Eight neutrons in the 0j15/2 shell with a Gaussian force: bounds on the lowest I = 0 level

Eight neutrons occupy one j = 15/2 orbit, a finite basis of 16 states. In MeV,
H = −2 n₀ − 1.63 n₂ − 1.11 n₄ − 0.73 n₆ − 0.5 n₈ − 0.35 n₁₀ − 0.25 n₁₂ − 0.19 n₁₄,
where n_J counts the pairs of angular momentum J = 0, 2, …, 14. The pair energies come, scaled and rounded, from an attraction ∝ exp(−r²/μ²) that acts only in even partial waves, with μ = 1.5 in units of the oscillator length. Bound E, the lowest of the seven levels with total spin I = 0.

Bounds are rounded outwards (lower ones down, upper ones up), and the certificate's collected terms down. Gaps and percentages come from the printed numbers.

⟨H⟩ depends only on the mean n_J ≥ 0, so minimizing it under any conditions that every state obeys bounds E from below. There are 8·7/2 = 28 pairs, so E ≥ 28·(−2) = −56. Written as a sum over pairs, I² fixes X = 6 n₂ + 20 n₄ + 42 n₆ + 72 n₈ + 110 n₁₀ + 156 n₁₂ + 210 n₁₄ at I(I + 1) + 8·6·j(j + 1) = 3060. These sum rules give −29.63, at n₀ = 94/7 and n₁₄ = 102/7.

The square of the rank-k multipole operator (k = 2, …, 15) can't be negative. Recoupled into pairs, it is G_k = 8 + 2 Σ R_k(J) n_J ≥ 0, with R_k(J) = −16{15/2 15/2 J; 15/2 15/2 k} (a 6j symbol). With v particles unpaired (the seniority), the quasi-spin Casimir gives n₀ = (8 − v)(10 − v)/32. The levels divide into 1 with v = 0, 2 with v = 4, 3 with v = 6 and 1 with v = 8, so n₀ ≤ 5/2.

Of these 15 inequalities the minimum violates eight. Each step imposes the violated one that raises the bound most. Only the closest runners-up are named, and bounds come from the unrounded minima.
1. G₁₅ ≈ 8 − 2 n₀ − 1.3725 n₂ − 0.5635 n₄ − 0.1342 n₆ − 0.0175 n₈ − 0.0011 n₁₀ − 3×10⁻⁵ n₁₂ − 2×10⁻⁷ n₁₄ is −18.9 there. Imposing G₁₅ ≥ 0 gives E ≥ −18.71, at n₄ ≈ 13.96, n₆ ≈ 0.997 and n₁₄ ≈ 13.04. In its place, G₃ (which was −27) would give −19.78, G₅ (which was −32) would give −22.93 and G₇ (which was −24) would give −25.89.
2. G₄ = 8 + (529074 n₀ + 297882 n₂ − 57214 n₄ − 233478 n₆ − 82278 n₈ + 179010 n₁₀ + 85722 n₁₂ − 248430 n₁₄)/264537 is −8.15 there. Imposing G₄ ≥ 0 gives E ≥ −18.11, at n₂ ≈ 0.8127, n₄ ≈ 12.218, n₁₂ ≈ 6.163 and n₁₄ ≈ 8.806. In its place, G₃ (which was −5.0) would give −18.16, G₆ (which was −12) would give −18.24 and G₁₄ (which was −5.7) would give −18.35.
3. G₃ = 8 − (881790 n₀ + 642694 n₂ + 194470 n₄ − 236642 n₆ − 400722 n₈ − 164970 n₁₀ + 294294 n₁₂ + 248430 n₁₄)/440895 is −7.65 there. Imposing G₃ ≥ 0 gives E ≥ −17.75, at n₂ ≈ 3.03, n₄ ≈ 6.65, n₈ ≈ 4.95, n₁₀ ≈ 2.55 and n₁₄ ≈ 10.82. In its place, G₆ (which was −6.3) would give −17.86.
4. G₅ = 8 − (25194 n₀ + 9386 n₂ − 8758 n₄ − 7462 n₆ + 6738 n₈ + 4914 n₁₀ − 9438 n₁₂ + 11154 n₁₄)/12597 is −2.86 there. Imposing G₅ ≥ 0 gives E ≥ −17.63, at n₀ ≈ 2.385, n₄ ≈ 4.238, n₆ ≈ 6.242, n₁₀ ≈ 4.171, n₁₂ ≈ 0.8946 and n₁₄ ≈ 10.070. In its place, G₆ (which was −1.9) would give −17.71.
5. G₇ ≈ 8 − 2 n₀ + 0.07059 n₂ + 0.73652 n₄ − 0.62786 n₆ + 0.09529 n₈ + 0.3192 n₁₀ − 0.4519 n₁₂ − 0.33948 n₁₄ is −0.0592 there. Imposing G₇ ≥ 0 gives E ≥ −17.63, at n₀ ≈ 2.377, n₄ ≈ 4.265, n₆ ≈ 6.217, n₁₀ ≈ 4.183, n₁₂ ≈ 0.8815 and n₁₄ ≈ 10.076.
Now all 15 hold, and G₁₅ is no longer tight. For a certificate, subtract the conditions with rounded multipliers, collect terms, and give all 28 pairs the lowest coefficient:
H ≥ H − 0.07415 G₄ − 0.3212 G₃ − 0.1453 G₅ − 0.01097 G₇ − 0.006602 (X − 3060)
≥ 15.7891 − 1.1934 n₀ − 1.1775 n₂ − 1.1935 n₄ − 1.1935 n₆ − 1.1676 n₈ − 1.1935 n₁₀ − 1.1935 n₁₂ − 1.1935 n₁₄
≥ 15.7891 − 28·1.1935 ≥ −17.63.
Leaving out one group at a time, the linear program falls to −26.05 without the odd-rank G_k and to −18.10 without the even-rank G_k, and can spare seniority.

Trial states in this sector bound E from above. The one of seniority 0, with n_J ≈ 2.50, 1.07, 1.93, 2.79, 3.64, 4.50, 5.36, 6.21, gives E ≤ −16.83. One of greatest G₂, with n_J ≈ 1.82, 0.80, 3.50, 3.49, 3.26, 3.43, 4.22, 7.47, gives E ≤ −16.69. The best I = 0 vector in 526 determinants (20 ms), with n_J ≈ 2.39, 0.85, 2.59, 3.12, 3.52, 3.87, 4.75, 6.91, gives E ≤ −16.924. The best vector's excess of 0.706 MeV over −17.63 comes from the certificate's terms (multiplier times value in the unrounded state), led by 0.07415·6.98 for G₄ (73%), 0.0259·3.52 for n₈ (13%), 0.1453·0.285 for G₅ (6%) and 0.3212·0.109 for G₃ (5%).

For O of the form a†a†a† (T1) or a†a†a (T2), the three-body terms of O†O + OO† ≥ 0 cancel, which leaves 40 matrix conditions on the n_J, of size ≤ 8. Step 5 violates 33, above all T2 at rank 9/2. That one implies 12 n₀ + 23 n₂ + 25 n₄ + 15 n₆ + 6 n₈ + 17 n₁₀ + 101 n₁₂ − 79 n₁₄ ≥ 0, where step 5 has −407, and this cut alone gives −17.34. With all 40, a minimum (uncertified) has n_J ≈ 2.35, 0.79, 2.78, 3.15, 3.57, 3.65, 4.62, 7.09.
conditions | E ≥ | gap | time
sum rules | −29.63 | 356% | <1 ms
linear program | −17.63 | 20% | 2 ms
+ T1 | −17.17 | 6.9% | 30 ms
+ T2 | −16.946 | 0.62% | 70 ms
Gaps to the upper bound are shares of the 3.568 MeV of binding below −13.356, the mean energy of all states. So −16.946 ≤ E ≤ −16.924 MeV, with the lower bound from the T2 row, whose own certificate isn't printed.

Nearby spins have these numbers of levels, two lower bounds and upper bound.
I | levels | linear program | + T1, T2 | E ≤
0 | 7 | −17.63 | −16.95 | −16.92
1 | 4 | −17.52 | −16.55 | −14.66
2 | 16 | −17.56 | −16.77 | −16.63
3 | 13 | −17.49 | −16.60 | −15.84
4 | 25 | −17.47 | −16.69 | −16.36
5 | 21 | −17.38 | −16.50 | −15.64
6 | 31 | −17.33 | −16.56 | −16.10
7 | 26 | −17.21 | −16.35 | −15.52
The ground state lies at or below −16.92. Run on all 32 possible spins, listed or not, the linear program leaves I ≤ 9 for it, the least bound among the rest being −16.88 at I = 10. Adding T1 and T2 proves that I = 0, the least bound among the rest being −16.88 at I = 10, where only the linear program was run.